Lehmann's bounds on four ¹Σ⁺ levels of LiHe₂H⁶⁺ (line, R = 2 bohr)

Two electrons move in the continuum around fixed nuclei: He(1), Li, H and He(2) lie on a line in that order, with spacing R, where R = 2. In atomic units Ĥ = h₁ + h₂ + 1/r₁₂, with h = −∇²/2 − 2/r_He(1) − 3/r_Li − 1/r_H − 2/r_He(2). Energies omit the nuclear repulsion, 2/2 + 3/2 + 6/2 + 2/4 + 6/4 + 4/6 ≈ 8.167. The point group is C∞v, of whose rotations about the z axis only multiples of 45° are used to sort the states. In the sector ¹Σ⁺ (totally symmetric), the levels are E₀ ≤ E₁ ≤ …, with each multiplet counted once. Enclose the lowest few together.

Energy bounds are rounded outwards (lower ones and ρ down, upper ones up), and certified gaps are rounded up. Heights above E₀ and their percentages come from the printed bounds.

The states of h below −1.82 are counted by the eigenvalues above 1 of its Birman–Schwinger kernel. Expanding that in 1540 Sturmians, with a bound on the rest, shows that eigenvalue number 17 is at most 0.975, so there are only 16: 8×σ + 3×π + δ. Gaussian orbitals |i⟩ approximate those, and π + 4×σ more allow for correlation. Bounds on their residuals prove h ≥ Σ eᵢ|i⟩⟨i| − 1.82(1 − P), where P projects on all 22. These are the main ones used below, with their radius about the centre of charge, their mean inverse distance from each kind of centre (which shows where they sit) and their e:

orbital | √⟨r²⟩ | ⟨1/r_He(1)⟩ | ⟨1/r_Li⟩ | ⟨1/r_H⟩ | ⟨1/r_He(2)⟩ | e
1σ | 0.956 | 0.50 | 3.00 | 0.50 | 0.25 | −6.505
2σ | 2.67 | 1.93 | 0.60 | 0.27 | 0.18 | −4.141
3σ | 2.99 | 0.19 | 0.31 | 0.69 | 1.67 | −3.664
4σ | 1.95 | 0.31 | 0.64 | 1.03 | 0.73 | −3.299
5σ | 2.3 | 0.83 | 0.86 | 0.35 | 0.21 | −2.646
6σ | 2.2 | 0.36 | 0.67 | 0.79 | 0.51 | −2.404
7σ | 3.3 | 0.43 | 0.46 | 0.40 | 0.33 | −1.936

Without repulsion a configuration has its bare energy, the sum of its e. A state with an electron outside P is only known to lie above −6.505 − 1.82 = −8.325, a ceiling on every bound from these orbitals. Bazley's projection restores part of the repulsion: by Cauchy–Schwarz, 1/r₁₂ is at least the operator that is (Q r₁₂ Q)⁻¹ on a set Q of configurations and 0 elsewhere, so that replacement lowers every level.

Alone in Q, a configuration is lifted by 1/⟨r₁₂⟩, which is less than its true ⟨1/r₁₂⟩, while the others stay at their bare energies. The lowest few are:

sector | configuration | bare | ⟨r₁₂⟩ | bare + 1/⟨r₁₂⟩ | ⟨1/r₁₂⟩
¹Σ⁺ | (1σ)² | −6.505 − 6.505 = −13.010 | 0.7323 | −11.64 | 1.87
¹Σ⁺ | 1σ 2σ | −6.505 − 4.141 = −10.646 | 1.956 | −10.13 | 0.602
¹Σ⁺ | 1σ 3σ | −6.505 − 3.664 = −10.169 | 3.630 | −9.89 | 0.311
¹Σ⁺ | 1σ 4σ | −6.505 − 3.299 = −9.804 | 2.225 | −9.35 | 0.640
¹Σ⁺ | 1σ 5σ | −6.505 − 2.646 = −9.151 | 1.754 | −8.58 | 0.828
¹Σ⁺ | 1σ 6σ | −6.505 − 2.404 = −8.909 | 2.225 | −8.46 | 0.667
¹Σ⁺ | 1σ 7σ | −6.505 − 1.936 = −8.441 | 3.089 | −8.12 | 0.438

That projection supplies a ρ ≤ Eₙ. Take the lowest n Ritz functions ψ of K correlated Gaussians, with upper bounds λ and residuals r = (Ĥ − λ)ψ. If their matrix of (Ĥ − x)(Ĥ − ρ) has k negative eigenvalues, then at least k levels lie between x and ρ, so Eₙ₋ₖ > x. That is Lehmann's bound. Even with half its kinetic energy, h is certified to stay above −13.9. So with T the electrons' kinetic energy and any s > 0, Ĥ + c ≥ (T + s)/2 for c = 27.8 + s/2. Dividing the product by Ĥ + c gives a weighted bound, in which (ρ + c)μ takes the place of ‖r‖² when x is near λ, for a certified μ ≥ 2⟨r|(T + s)⁻¹|r⟩. For comparison, "one by one" estimates the gap from applying that to single functions from the top down, each taking as its ρ the better of the result for the level above and Bazley's bound on it.

¹Σ⁺ has 12·13/2 (σ⊗σ) + 4·5/2 (π⊗π) + 1·2/2 (δ⊗δ) = 89 configurations. With Q made from the lowest orbitals:

orbitals | size of Q | E₀ ≥ | E₁ ≥ | E₂ ≥ | E₃ ≥ | E₄ ≥
1 | 1 | −11.645 | −10.646 | −10.169 | −9.804 | −9.151
2 | 3 | −11.637 | −10.169 | −10.124 | −9.804 | −9.151
3 | 6 | −11.636 | −10.124 | −9.893 | −9.804 | −9.151
4 | 10 | −11.624 | −10.122 | −9.889 | −9.286 | −9.151
7 | 16 | −11.594 | −10.109 | −9.889 | −9.284 | −8.909
12 | 27 | −11.583 | −10.104 | −9.888 | −9.266 | −8.530
16 | 43 | −11.575 | −10.097 | −9.888 | −9.255 | −8.529
19 | 56 | −11.541 | −10.095 | −9.887 | −9.253 | −8.520
22 | 89 | −11.467 | −10.087 | −9.887 | −9.235 | −8.485

Take n = 4, ρ = −8.485, s = 10 and c = 32.8. In brackets is each Ritz value's gap to its weighted lower bound, with both rounded outwards:

K | λ₀ | λ₁ | λ₂ | λ₃ | seconds
8 | −11.115 (9.059) | −9.637 (7.580) | −9.495 (6.838) | −8.937 (4.899) | 0.2
16 | −11.226 (1.647) | −9.946 (2.450) | −9.809 (2.398) | −9.129 (2.528) | 0.3
32 | −11.286 (0.185) | −10.035 (0.673) | −9.859 (0.694) | −9.184 (1.093) | 0.7
64 | −11.294 (0.053) | −10.054 (0.087) | −9.8778 (0.1173) | −9.205 (0.250) | 2.1
128 | −11.2972 (0.0042) | −10.056 (0.014) | −9.8808 (0.0151) | −9.209 (0.035) | 7.4
256 | −11.29742 (0.00049) | −10.0571 (0.0014) | −9.8812 (0.0016) | −9.2101 (0.0041) | 30

At K = 256, the certified gaps compare with the estimates from the matrix's diagonal alone:

level | ‖r‖²/(ρ − λ) | unweighted gap | μ(ρ + c)/(ρ − λ) | weighted gap | one by one
E₀ | 1.13/2.81242 ≈ 0.40 | 0.41 | 5.56×10⁻⁵·24.315/2.81242 ≈ 0.00048 | 0.00049 | 0.0010
E₁ | 1.19/1.5721 ≈ 0.76 | 0.77 | 7.90×10⁻⁵·24.315/1.5721 ≈ 0.0012 | 0.0014 | 0.010
E₂ | 1.11/1.3962 ≈ 0.80 | 0.85 | 8.80×10⁻⁵·24.315/1.3962 ≈ 0.0015 | 0.0016 | 0.0031
E₃ | 0.968/0.7251 ≈ 1.3 | 1.3 | 0.000119·24.315/0.7251 ≈ 0.0040 | 0.0041 | 0.0040

level | leading configurations (uncertified) | best enclosure | height above E₀
E₀ | (1σ)² 96% | [−11.29791, −11.29742] | —
E₁ | 1σ 2σ 97% | [−10.0585, −10.0571] | [1.23892, 1.24081] (±0.076%)
E₂ | 1σ 3σ 96% | [−9.8828, −9.8812] | [1.41462, 1.41671] (±0.074%)
E₃ | 1σ 4σ 89%, 1σ 6σ 5% | [−9.2142, −9.2101] | [2.08322, 2.08781] (±0.11%)